Is there a bond in the 14rφ state of LiH³⁺?

An electron in ℝ³ has H = −½Δ − 3/r_A − 1/r_B in atomic units, with A and B fixed R apart. In ξ = (r_A+r_B)/R and η = (r_B−r_A)/R, the level that becomes 14r in the united atom, 14rφ, has axial angular momentum m = 3, no node in ξ and 10 nodes in η. With its energy E(R), does W = E + 3/R have a well, or dip under its limit at infinite R?

Bounds are rounded outwards (lower ones down, upper ones up), with the well's depth rounded down and distances after "good to" up. The percentage comes from the printed numbers.

The levels 4fφ, 5gφ, … differ only in η nodes and never cross. At large R the first 10 go to A's n = 4 to 12 and B's n = 4, so 14rφ ends at −9/338 on A, with n = 13 and parabolic numbers n₁ = 0, n₂ = 9. There W ≈ −0.02663 + 2/R − 117/(2R²) − 8957/(3R³) (uncertified), which repels at long range through the charges 1 and 2 of the fragments.

With E = −2p²/R², 2r_Ar_B(H−E) is the sum of X = −∂(ξ²−1)∂ + 9/(ξ²−1) + p²(ξ²−1) − 4Rξ on ξ > 1 and Y = −∂(1−η²)∂ + 9/(1−η²) + p²(1−η²) − 2Rη on |η| < 1. X's lowest eigenvalue α and Y's eleventh β grow with p and cancel at the level, so 14rφ lies above a trial energy exactly when α + β > 0 there. On Laguerre and Legendre series, X and Y are diagonal plus a sum of squares. Dropping the squares beyond a cut gives exact floors under α and β, and zeroing the coefficients beyond it gives ceilings.
An uncertified scan of the curve suggests three distances, and their energies the trial value W = −0.0208, where p² = 1.5R + 0.0104R²:
R = 100, p² ≈ 254.00: α ≥ −327 and β ≥ 344, so α + β ≥ 17.
R = 150, p² ≈ 459.00: α ≤ −488 and β ≤ 487, so α + β ≤ −1.
R = 200, p² ≈ 716.00: α ≥ −649 and β ≥ 651, so α + β ≥ 2.
So W is under −0.0208 at 150 but above it at 100 and 200, and has a minimum between. Shorter cuts at N Laguerre and L Legendre terms show how many that takes:
N | L | W(100) ≥ | W(150) ≤ | W(200) ≥ | well? | time
2 | 18 | −0.02803 | −0.01733 | −0.10823 | undecided | 10 ms
2 | 20 | −0.02406 | −0.01824 | −0.07725 | undecided | 10 ms
2 | 23 | −0.02330 | −0.01977 | −0.04480 | undecided | 20 ms
3 | 26 | −0.01799 | −0.02077 | −0.03124 | undecided | 20 ms
3 | 29 | −0.01799 | −0.02096 | −0.02065 | yes | 20 ms
4 | 29 | −0.01743 | −0.02096 | −0.02057 | yes | 20 ms

Closer triples narrow it. W(150) is at least 0.00032 under W(140) and 3.6×10⁻⁵ under W(160). W(152) is at least 4.6×10⁻⁵ under W(150) and 9.7×10⁻⁷ under W(154). W(152.8) is at least 4.4×10⁻⁷ under W(152.6) and 8.3×10⁻⁸ under W(153). So a minimum lies within 0.2 of 152.8, where W ≤ −0.021024.

Here are more enclosures along 14rφ. The kinetic energy T, and W's slope, which the virial theorem gives as −(W+T)/R from unrounded values, are uncertified.
R | E | W + 9/338 | T | slope
92 | [−0.04808, −0.04807] | [0.01115, 0.01117] | 0.0422 | −0.00029
120 | [−0.04484, −0.04483] | [0.00678, 0.00680] | 0.0274 | −6.3×10⁻⁵
150 | [−0.04098, −0.04097] | [0.00564, 0.00566] | 0.0254 | −3.0×10⁻⁵
190 | [−0.03642, −0.03641] | [0.00599, 0.00601] | 0.0192 | 7.4×10⁻⁶
240 | [−0.03288, −0.03287] | [0.00624, 0.00626] | 0.0196 | 3.3×10⁻⁶
274 | [−0.03125, −0.03124] | [0.00632, 0.00634] | 0.0254 | −1.9×10⁻⁵
380 | [−0.02973, −0.02972] | [0.00479, 0.00481] | 0.0261 | −1.1×10⁻⁵

To cover the gaps between these points, note that the product RE falls as R grows, with slope −T. So a floor under E at R keeps W ≥ −0.0216 inwards as far as (RE + 3)/(−0.0216):
E(274) ≥ −0.0313 gives RW ≥ −5.5762, good to 259.
E(259) ≥ −0.032 gives RW ≥ −5.288, good to 245.
E(245) ≥ −0.0327 gives RW ≥ −5.0115, good to 233.
E(233) ≥ −0.0333 gives RW ≥ −4.7589, good to 221.
E(221) ≥ −0.0341 gives RW ≥ −4.5361, good to 211.
E(211) ≥ −0.0348 gives RW ≥ −4.3428, good to 201.1.
E(201.1) ≥ −0.0355 gives RW ≥ −4.13905, good to 191.7.
E(191.7) ≥ −0.03627 gives RW ≥ −3.952959, good to 183.1.
E(183.1) ≥ −0.03707 gives RW ≥ −3.787517, good to 175.4.
E(175.4) ≥ −0.03786 gives RW ≥ −3.640644, good to 168.6.
In all, 24 steps reach 0, the shortest 4.0 long at R = 153. W ≥ −0.02115 takes 45 steps (0.6 s). W ≥ −0.02104 takes 88 steps (1.3 s).

So the least W for R ≤ 274 is in [−0.02104, −0.021024], a gap of 2.2% of the depth 0.000729 that comes next. Leaving the well outwards costs at least 0.000729 hartree, as W(274) ≥ −0.020295. Its bottom is at least 0.0055 above −9/338, so this well is only metastable.